Twelve pairs in 24 random-matrix levels, with repulsive pairing

A grain has 24 twofold levels at ε₁, …, ε₂₄ = 0, 1.9, 3.5, 4.4, 5.7, 6.1, 6.4, 7.6, 8.1, 9.5, 10.3, 11, 12.7, 13.2, 14.5, 14.7, 16.3, 16.8, 18.7, 19.1, 20.1, 21.1, 22.2, 23. With b_i† creating a pair in level i and n_i = b_i†b_i = 0 or 1, H = Σ 2ε_i n_i − Σ G_ij b_i†b_j, where G_ij = −0.5 for all i and j. Bound the lowest energy E of 24 electrons that are all paired (2,704,156 states).

After allowing for any numerical error, bounds are rounded outwards (lower ones down, upper ones up). Gaps come from the printed numbers.

The best single filling of twelve levels gives E ≤ 149 + 6 = 155. Second-order perturbation theory lowers that by 0.5²/3.4 + 0.5²/4.4 + 0.5²/4.8 + 0.5²/5.8 + … (144 terms) ≈ 2.011, to 152.989, which the bounds below show to be under E. ⟨H⟩ is linear in the positive matrix P_ij = ⟨b_i†b_j⟩ of trace 12, and a single pair's energies are ≥ 0.29, 4.09, 7.26, 9.10, …, so E ≥ 12·0.29 = 3.48. Yang's cap of 12·13/24 = 13/2 on P's eigenvalues gives E ≥ (13/2)·0.29 + (11/2)·4.09 ≥ 24.38.

Projected BCS gives E ≤ 153.805, a gain of 1.195 on the single filling, and gaps are shares of that. Minimizing ⟨H⟩ under more and more conditions that every state obeys (⪰ 0 marks a Gram matrix) gives lower bounds:
(1) P ⪰ 0, ⟨n_i⟩ ≤ 1 and Σ⟨n_i⟩ = 12 (300 moments, 60 ms): E ≥ 148.999, gap 402%. This optimum has |P(11,12)| = 0.18, above √((1 − ⟨n₁₁⟩)(1 − ⟨n₁₂⟩)) = √((1 − 1.00)(1 − 1.00)), which (2) forbids.
(2) Holes, ⟨b_i b_j†⟩ ⪰ 0 (300 moments, 0.1 s): E ≥ 153.756, gap 4.1%.
(3) Positive density matrices for all 276 sets of two levels (576 moments, 0.9 s): E ≥ 153.756, no gain to these digits.
(4) ⟨n_i n_j⟩ ⪰ 0 and Σ_j ⟨n_i n_j⟩ = 12⟨n_i⟩ (576 moments, 0.8 s): E ≥ 153.756, no gain to these digits.
(5) The 48 matrices ⟨m b_i†b_j + (1 − m) b_j b_i†⟩ ⪰ 0, with m = n_k or 1 − n_k and i, j ≠ k (576 moments, 2 s): E ≥ 153.756, no gain to these digits.
At (5), dropping (2) gives 153.721, (3) gives 153.756 and (4) gives 153.756.

Some of the moments at some of these optima (uncertified), beside the trial states':
optimum | (1) | (2) | (4) | projected BCS
⟨n₁⟩ | 1.00 | 1.00 | 1.00 | 1.00
⟨n₉⟩ | 1.00 | 1.00 | 1.00 | 1.00
⟨n₁₀⟩ | 1.00 | 0.99 | 0.99 | 0.99
⟨n₁₁⟩ | 1.00 | 0.99 | 0.99 | 0.99
⟨n₁₂⟩ | 1.00 | 0.99 | 0.99 | 0.99
⟨n₁₃⟩ | 0.00 | 0.01 | 0.01 | 0.01
⟨n₁₄⟩ | 0.00 | 0.01 | 0.01 | 0.01
⟨n₁₅⟩ | 0.00 | 0.01 | 0.01 | 0.01
⟨n₁₆⟩ | 0.00 | 0.01 | 0.01 | 0.01
⟨n₂₄⟩ | 0.00 | 0.001 | 0.001 | 0.001
P(12,1) | −0.08 | 0.004 | 0.004 | 0.003
P(12,11) | −0.18 | 0.01 | 0.01 | 0.01
P(12,13) | 0.00 | −0.08 | −0.08 | −0.04
P(12,14) | 0.00 | −0.06 | −0.06 | −0.04
P(12,24) | 0.00 | −0.01 | −0.01 | −0.02
P's top eigenvalue | 1.18 | 1.10 | 1.10 | 1.08

So E is 153.756 to 153.805, with the lower bound from step (2), whose own certificate isn't printed. Other sectors are bounded by separate runs of step (5) and of the trial states. With levels 12 and 13 blocked by single electrons (energy 11 + 12.7) and eleven pairs in the rest, the total is 155.220 to 155.246. Breaking that pair changes the energy by 1.415 to 1.490, against 1.7 without interaction. With levels 11 and 13 blocked by single electrons (energy 10.3 + 12.7) and eleven pairs in the rest, the total is 155.907 to 155.936. Breaking that pair changes the energy by 2.102 to 2.180, against 2.4 without interaction.